Casimir bounds for V₄Cr₄ as a doubly bridged double cubane

Sites 1, 2, 7, 8 are V⁴⁺ (s = 1/2); sites 3, 4, 5, 6 are Cr³⁺ (s = 3/2). H = Σ J Sᵢ·Sⱼ over 14 bonds (model values, cm⁻¹):
J = 60 on 1–2, 7–8
J = 30 on 1–3, 1–4, 2–3, 2–4, 5–7, 5–8, 6–7, 6–8
J = 12 on 3–6, 4–5
J = 6 on 3–4, 5–6
Bound E₀, the lowest of its 4096 energies, by splitting H into solvable pieces.

Bounds are rounded outwards (lower ones down, upper ones up). Gaps, the slack and its shares come from the printed numbers.

If H is a sum of pieces, E₀ is at least the sum of their lowest eigenvalues. S(A) sums the spins on the sites A, so S(A)² = Σ s(s+1) + 2Σ Sᵢ·Sⱼ. Two such spins of sizes a and b, coupled to c (written a ⊗ b → c), have S(A)·S(B) = [c(c+1) − a(a+1) − b(b+1)]/2. Images are under the 16 symmetries generated by (7 8), (3 4)(5 6), (1 2) and (1 7)(2 8)(3 5)(4 6).

Minimizing each bond, E₀ ≥ −2×60×(1/2)×(1/2 + 1) − 8×30×(1/2)×(3/2 + 1) − 2×6×(3/2)×(3/2 + 1) − 2×12×(3/2)×(3/2 + 1) = −525. That would need S₃·S(1,2,4,6) = −2×1.25 − 2×3.75 = −10, below its minimum −7.5.

A star is a site with some of its neighbours. A linear program shares the couplings among stars:
  30 S₁·S(2,3,4) ≥ −30×(1/2)×(7/2 + 1) = −67.5; likewise S₂·S(1,3,4), S₇·S(5,6,8) and S₈·S(5,6,7)
  3 S₃·S(4,6) ≥ −3×(3/2)×(3 + 1) = −18; likewise S₄·S(3,5), S₅·S(4,6) and S₆·S(3,5)
  6 S₃·S₆ ≥ −6×(3/2)×(3/2 + 1) = −22.5; likewise S₄·S₅
Pairs in several pieces get their full J: 2×30 = 60 on 1–2; 2×3 = 6 on 3–4; 6 + 2×3 = 12 on 3–6 (and pairs equivalent by symmetry). So E₀ ≥ −4×67.5 − 4×18 − 2×22.5 = −387. No weights do better: ⟨Sᵢ·Sⱼ⟩ = −0.75 on 1–2, 1–3, 1–4, 2–3, 2–4, 5–7, 5–8, 6–7, 6–8, 7–8; −2.25 on 3–4, 5–6; −3.75 on 3–6, 4–5 obeys all such inequalities at this energy. But it makes S(1,2,3,4)² = 9 + 2×(−5×0.75 − 2.25) = −3, below its minimum 0.

Adding triangles and tetrahedra:
  3 S(1,2,3,4)² ≥ 0; likewise S(5,6,7,8)²
  12 S(1,2,3)² ≥ 12×(1/2)×(3/2) = 9; likewise S(1,2,4)², S(5,7,8)² and S(6,7,8)²
  6 S₁·S₂ ≥ −6×(1/2)×(1/2 + 1) = −4.5; likewise S₇·S₈
  12 S₃·S₆ ≥ −12×(3/2)×(3/2 + 1) = −45; likewise S₄·S₅
Pairs in several pieces get their full J: 2×24 + 2×6 = 60 on 1–2; 24 + 6 = 30 on 1–3 (and pairs equivalent by symmetry). Subtract the squares' s(s+1) terms, 108×0.75 + 60×3.75 = 306. So E₀ ≥ 4×9 − 2×4.5 − 2×45 − 306 = −369. Bicliques such as S(1,2)·S(3,4) gain nothing.

S(A)², S(B)² and S(A)·S(B) commute, so mixed pieces are solvable too, bonded or not:
  24 S(1,2)·S(3,4) + 30 S(1,2)² + 3 S(3,4)² is least at 1 ⊗ 3 → 2: 24×(−4) + 30×2 + 3×12 = 0 [2 images]
  6 S₃·S(1,2,6) ≥ −6×(3/2)×(5/2 + 1) = −31.5; likewise S₄·S(1,2,5), S₅·S(4,7,8) and S₆·S(3,7,8)
Pairs in several pieces get their full J: 24 + 6 = 30 on 1–3; 2×6 = 12 on 3–6 (and pairs equivalent by symmetry). Subtract the squares' s(s+1) terms, 120×0.75 + 12×3.75 = 135. So E₀ ≥ −4×31.5 − 135 = −261.

Any state's mean energy bounds E₀ from above. A collinear state with 3, 4, 7, 8 down frustrates 1–2, 3–4, 5–6, 7–8 and gives −2×27 − 8×22.5 + 2×13.5 + 2×15 = −177. In a coupled state Sᵢ acts as gᵢS(A) (projection theorem), with g = 1 at first. Joining A to B adds the energy K times the product S(A)·S(B), where K = Σ J gᵢgⱼ over the bonds between them:
  Align S(1,2) to 1: g = 1/2, inner bonds 60×0.25 = 15.
  Align S(3,4) to 3: g = 1/2, inner bonds 6×2.25 = 13.5.
  Align S(5,6) to 3: g = 1/2, inner bonds 6×2.25 = 13.5.
  Align S(7,8) to 1: g = 1/2, inner bonds 60×0.25 = 15.
  S(1,2) with S(3,4), 1 ⊗ 3 → 2: product (6 − 2 − 12)/2 = −4, K = 4×30×(1/2)×(1/2) = 30, energy −120; g scales by (2 − 4)/6 = −1/3 and 4/3.
  S(1,2,3,4) with S(7,8), 2 ⊗ 1 → 3: product (12 − 6 − 2)/2 = 2, K = 0, energy 0; g scales by (6 + 2)/12 = 2/3 and 1/3.
  S(1,2,3,4,7,8) with S(5,6), 3 ⊗ 3 → 0: product (0 − 12 − 12)/2 = −12, K = 2×12×(4/9)×(1/2) + 4×30×(1/6)×(1/2) = 46/3, energy −184.
So E₀ ≤ 2×15 + 2×13.5 − 120 − 184 = −247, with S = 0.

method | certified E₀ | relative gap to −253.76
14 bonds | ≥ −525.00 | 107%
+ 60 stars | ≥ −387.00 | 53%
+ 10 triangles and tetrahedra | ≥ −369.00 | 45%
+ 7 bicliques | ≥ −369.00 | 45%
6 pieces as above | ≥ −261.00 | 2.9%
SDP, ⟨O†O⟩ ≥ 0 for O linear in the spins (7 moments, <0.1 s) | ≥ −357.50 | 41%
SDP, O quadratic (53 moments, 0.1 s) | ≥ −255.30 | 0.61%
collinear | ≤ −177.00 | 30%
coupled | ≤ −247.00 | 2.7%
diagonalization (blocks ≤ 152, <0.1 s) | −253.77 to −253.76 | 0

Uncertified ⟨Sᵢ·Sⱼ⟩, averaged over images, in the ground state (coupled state in brackets): 0.25 (0.25) on 1–2, −0.97 (−1.00) on 1–3, 1.93 (2.25) on 3–4, −3.08 (−2.67) on 3–6. The last split's slack, −253.76 + 261 = 7.24, divides among its pieces by how far their means in that state (from unrounded correlations) exceed their minima:
piece | mean | minimum | share with images
6 S₃·S(1,2,6) | −30.13 | −31.5 | 76%
24 S(1,2)·S(3,4) + 30 S(1,2)² + 3 S(3,4)² | 0.87 | 0 | 24%

Diagonalization finds S = 0 for the ground state. It puts other total spins, led by 1, above −243.07, so at least 10.69 cm⁻¹ higher.